Flux 0 or π in the infinite-U Hubbard model on the two-leg ladder

Spin-½ electrons move on an infinite one-dimensional lattice with sites A and B in each cell, and the operators c are projected so that no site is doubly occupied. Each cell's bonds, with the far end's cell offset in brackets, are of two types:
  α (legs): A–A(1), B–B(1), with t = 1
  β (rungs): A–B, with t = 2
Each site has three bonds.

  H = −Σ_bonds t T_ij,

with T_ij = Σ_σ (c†_iσ c_jσ + h.c.) and n_i = n_i↑ + n_i↓. In a second model t has the opposite sign on A–A(1), in every cell. Which has the lower ground-state energy per site e, at n = 1/6, 1/4, 1/2, 2/3 and 3/4 electrons per site?

Bounds are rounded outwards (lower ones down, upper ones up). Gaps come from the printed numbers.

Only the product of signs around a ring matters. The mean diagonal element of the k-th power of the matrix −t_ij sums closed walks of k steps. For k = 2 to 6 it is 6, 0, 70, 0 and 924 in the first model, and 6, 0, 38, 0 and 252 in the second, so rings of four sites tell them apart.

Lower bounds come from Anderson's argument. In a symmetry-averaged state equivalent terms have equal means, so one cell of H − μ Σ n_i has the same mean as any cluster operator h with the same total coefficient for each type of term. That mean is at least the lowest level of h over all particle numbers. All sites are equivalent. In the second model the symmetries may change signs of c, so within a type a hopping on a reversed bond counts with a minus sign. The coefficients are optimized on the sites A0 B0 A1 B1 A2, and then on A0 B0 A1 B1 A2 B2 A3 B3 A4 B4, there with T_ij and S_i·S_j allowed on further pairs (S_i the spin at i), in 5 s a point. Sites are named by position, so B1 is site B of cell 1. Upper bounds are from matrix-product states of bond dimension up to 56. The gap between the two is given relative to the energy that the upper bound gains over uncorrelated sites, filled at random. These have energy 0.

For the first model at n = 1/2, with sites numbered from 1 as listed, the coefficients on five sites, at μ = 0.25, round to
  h = −0.86 T_13 − 0.3 T_24 − 0.84 T_35 − 0.43 T_12 − 1.57 T_34 − 0.13 n_1 − 0.14 n_2 − 0.1 n_3 − 0.12 n_4 − 0.01 n_5.
With 0, 1, 2, … electrons the lowest levels are about 0.00, −2.13, −2.802, −2.803, −2.42, −0.50. The proved minimum gives e ≥ [−2.8030 + 0.25]/2 = −1.2765. A separate certificate, not shown, has less rounded coefficients, and its own minimum over all particle numbers gives −1.2764.

For the second, the coefficients on five sites, at μ = −0.48, round to
  h = 0.88 T_13 − 0.24 T_24 + 0.88 T_35 − 0.33 T_12 − 1.67 T_34 + 0.24 n_1 + 0.27 n_2 + 0.2 n_3 + 0.24 n_4 + 0.01 n_5.
The levels are about 0.00, −1.89, −2.036, −2.036, −1.35, 0.96. The proved minimum gives e ≥ [−2.0364 − 0.48]/2 = −1.2582. A separate certificate with less rounded coefficients gives −1.2580.

The table's other lower bounds, including all those on 10 sites, come from separate certificates that are not shown. Unless stated otherwise, what follows uses the better lower bound in each row.
n | model | lower bound, 5 sites | lower bound, 10 sites | upper bound | gap
1/6 | first | −0.6667 | −0.6310 | −0.6166 | 2.3%
1/6 | second | −0.4716 | −0.4715 | −0.4609 | 2.3%
1/4 | first | −0.9253 | −0.8688 | −0.8495 | 2.3%
1/4 | second | −0.7073 | −0.6867 | −0.6724 | 2.1%
1/2 | first | −1.2764 | −1.1825 | −1.1685 | 1.2%
1/2 | second | −1.2580 | −1.2168 | −1.2160 | 0.066%
2/3 | first | −1.0752 | −0.9801 | −0.9597 | 2.1%
2/3 | second | −1.0952 | −1.0035 | −0.9825 | 2.1%
3/4 | first | −0.9112 | −0.8334 | −0.8183 | 1.8%
3/4 | second | −0.9048 | −0.8341 | −0.8161 | 2.2%

The second energy minus the first lies, at
  n = 1/6: between −0.4715 + 0.6166 = 0.1451 and −0.4609 + 0.6310 = 0.1701, so the first model is lower.
  n = 1/4: between −0.6867 + 0.8495 = 0.1628 and −0.6724 + 0.8688 = 0.1964, so the first model is lower.
  n = 1/2: between −1.2168 + 1.1685 = −0.0483 and −1.2160 + 1.1825 = −0.0335, so the second model is lower.
  n = 2/3: between −1.0035 + 0.9597 = −0.0438 and −0.9825 + 0.9801 = −0.0024, so the second model is lower.
  n = 3/4: between −0.8341 + 0.8183 = −0.0158 and −0.8161 + 0.8334 = 0.0173, so these bounds do not decide. The trial energies differ by 0.0022.
The 5-site bounds already decide n = 1/6 and 1/4. By continuity the two energies cross between n = 1/4 and 1/2.